The 0–0 Franck–Condon factor for ²⁸Si³¹P⁻ → ²⁸Si³¹P

In the photodetachment of ²⁸Si³¹P⁻, each electronic state has a vibrational Hamiltonian H = −B d²/dρ² + V on ρ = r/rₑ > 0, where r is the bond length and z = 1 − 1/ρ. In cm⁻¹, for the reduced mass 14.7 u, without rotation or electron spin:

²⁸Si³¹P⁻ (¹Σ⁺): rₑ = 2.024 Å, B = 0.2799, V = 403900z² − 402000z³ − 660000z⁴ + 226000z⁵ + 20000000z⁶, fitted to CCSD(T)/def2-TZVPPD energies from 1.80 to 2.31 Å.
²⁸Si³¹P (²Σ⁺): rₑ = 2 Å, B = 0.2867, V = 396300z² − 438000z³ − 694000z⁴ + 210000z⁵ + 20000000z⁶, fitted to CCSD(T)/def2-TZVPP energies from 1.77 to 2.29 Å.

Outside those ranges each V is only made to keep a single well. These rounded numbers define the problem. Use energy bounds to enclose q, the squared overlap in r of the two exact ground states. All claims are about this model, not about experiment.

Bounds, including any figure marked "at least", are rounded outwards (lower ones down, upper ones up), with Eckart's ε − L and α rounded up, and β − L down. Percentages, ratios and ⟨V⟩ (as ε less the kinetic energy) come from the printed numbers, but ε − L for several functions does not.

If a trial state has energy ε, and L ≤ E₀ and ε < β ≤ E₁, then Eckart's inequality limits its angle α from the ground state: sin²α ≤ (ε − L)/(β − L), in radians. A better L is Temple's, ε − σ²/(β − ε), where σ² is the energy variance. Kratzer's potential D(z − η)² supplies a first L, and β, through its levels D(1 − η)²(1 − g/n²), with g = D/B and n = v + ½ + √(g + ¼).

For ²⁸Si³¹P⁻, V ≥ 331700(z − 0.00024)² − 0.11 (g = 1185100) gives L = 304.3, and V ≥ 330000z² gives β = 909.9. The state ρ^1198.75 exp(−1197ρ) has kinetic energy 0.2799·1197²/2396.5 = 167.345 and ⟨V⟩ ≈ 168.130, so ε ≤ 335.475. Then sin²α ≤ 31.2/605.6, and α ≤ 0.229. Its energy variance is 69.85, so Temple's bound is L = 335.352, which gives sin²α ≤ 0.123/574.5 and α ≤ 0.0147. On a grid, uncertified, α = 0.0042.

For ²⁸Si³¹P, V ≥ 314470z² (g = 1096900) gives L = 300.1, and V ≥ 317000(z − 0.0009)² − 2 gives β = 898.9. The state ρ^1172.83 exp(−1171ρ) has kinetic energy 0.2867·1171²/2344.66 = 167.672 and ⟨V⟩ ≈ 168.549, so ε ≤ 336.221. Then sin²α ≤ 36.2/598.8, and α ≤ 0.249. Its energy variance is 88.62, so Temple's bound is L = 336.063, which gives sin²α ≤ 0.158/562.8 and α ≤ 0.0168. On a grid, uncertified, α = 0.0047.

In r the trial states decay as exp(−591.40316r) and exp(−585.50000r), and peak at 2.0270 and 2.0031 Å. With I(n, k) = Γ(n)/kⁿ their overlap is

I(2372.58, 1176.90316)/√(I(2398.5, 1182.80632)·I(2346.66, 1171)) ≈ 0.95940 ≈ cos 0.28595.

Angles between states obey the triangle inequality, so with Temple's bounds the exact states are 0.28595 ± 0.0315 apart, and 0.902 ≤ q ≤ 0.937. The table's later rows mix in neighbouring powers of ρ, equally on both sides, and θ is the angle between the two trial states.

functions | L from | ε − L of ²⁸Si³¹P⁻ | α of ²⁸Si³¹P⁻ | ε − L of ²⁸Si³¹P | α of ²⁸Si³¹P | θ | q | width/0.9204995 | time
1 | Kratzer | 31.2 | 0.229 | 36.2 | 0.249 | 0.2859 | [0.52, 1.00] | 52% | –
1 | Temple | 0.123 | 0.0147 | 0.158 | 0.0168 | 0.28595 | [0.902, 0.937] | 3.8% | 5 ms
3 | Temple | 0.122 | 0.0146 | 0.157 | 0.0168 | 0.28594 | [0.902, 0.937] | 3.8% | 8 ms
5 | Temple | 2.37×10⁻⁵ | 0.000204 | 4.29×10⁻⁵ | 0.000277 | 0.2858400 | [0.92023, 0.92076] | 0.058% | 20 ms
7 | Temple | 1.47×10⁻⁶ | 5.06×10⁻⁵ | 2.55×10⁻⁶ | 6.74×10⁻⁵ | 0.2858398 | [0.92043, 0.92057] | 0.015% | 20 ms
9 | Temple | 1.74×10⁻⁹ | 1.75×10⁻⁶ | 6.32×10⁻⁹ | 3.36×10⁻⁶ | 0.285839795 | [0.9204939, 0.9204995] | 0.00061% | 30 ms

Three functions gain almost nothing over one. From 1 to 9 functions the sum of Temple's two gaps shrinks 3.5×10⁷-fold, but that of the angles, which go as their square roots, only 6200-fold. In the last row ²⁸Si³¹P contributes 66% of the total. Harmonic states exp(−a(r − rₑ)²/2), with a₁ = 293.234 and a₂ = 293.926 Å⁻² and centres 0.024 Å apart, would give q = [2√(a₁a₂)/(a₁ + a₂)]·exp(−0.024²a₁a₂/(a₁ + a₂)) ≈ 0.91892, too low by at least 0.0015. Since q > ½, no other level of ²⁸Si³¹P can take a larger share than v = 0. The nine functions put the zero-point energies in [335.43916, 335.43917] and [336.17678, 336.17679], so it changes by an amount in [0.737610, 0.737630] cm⁻¹.

Gaps and ratios use the printed bounds unless stated. Intermediate decimals and uncertified values are each rounded from full precision.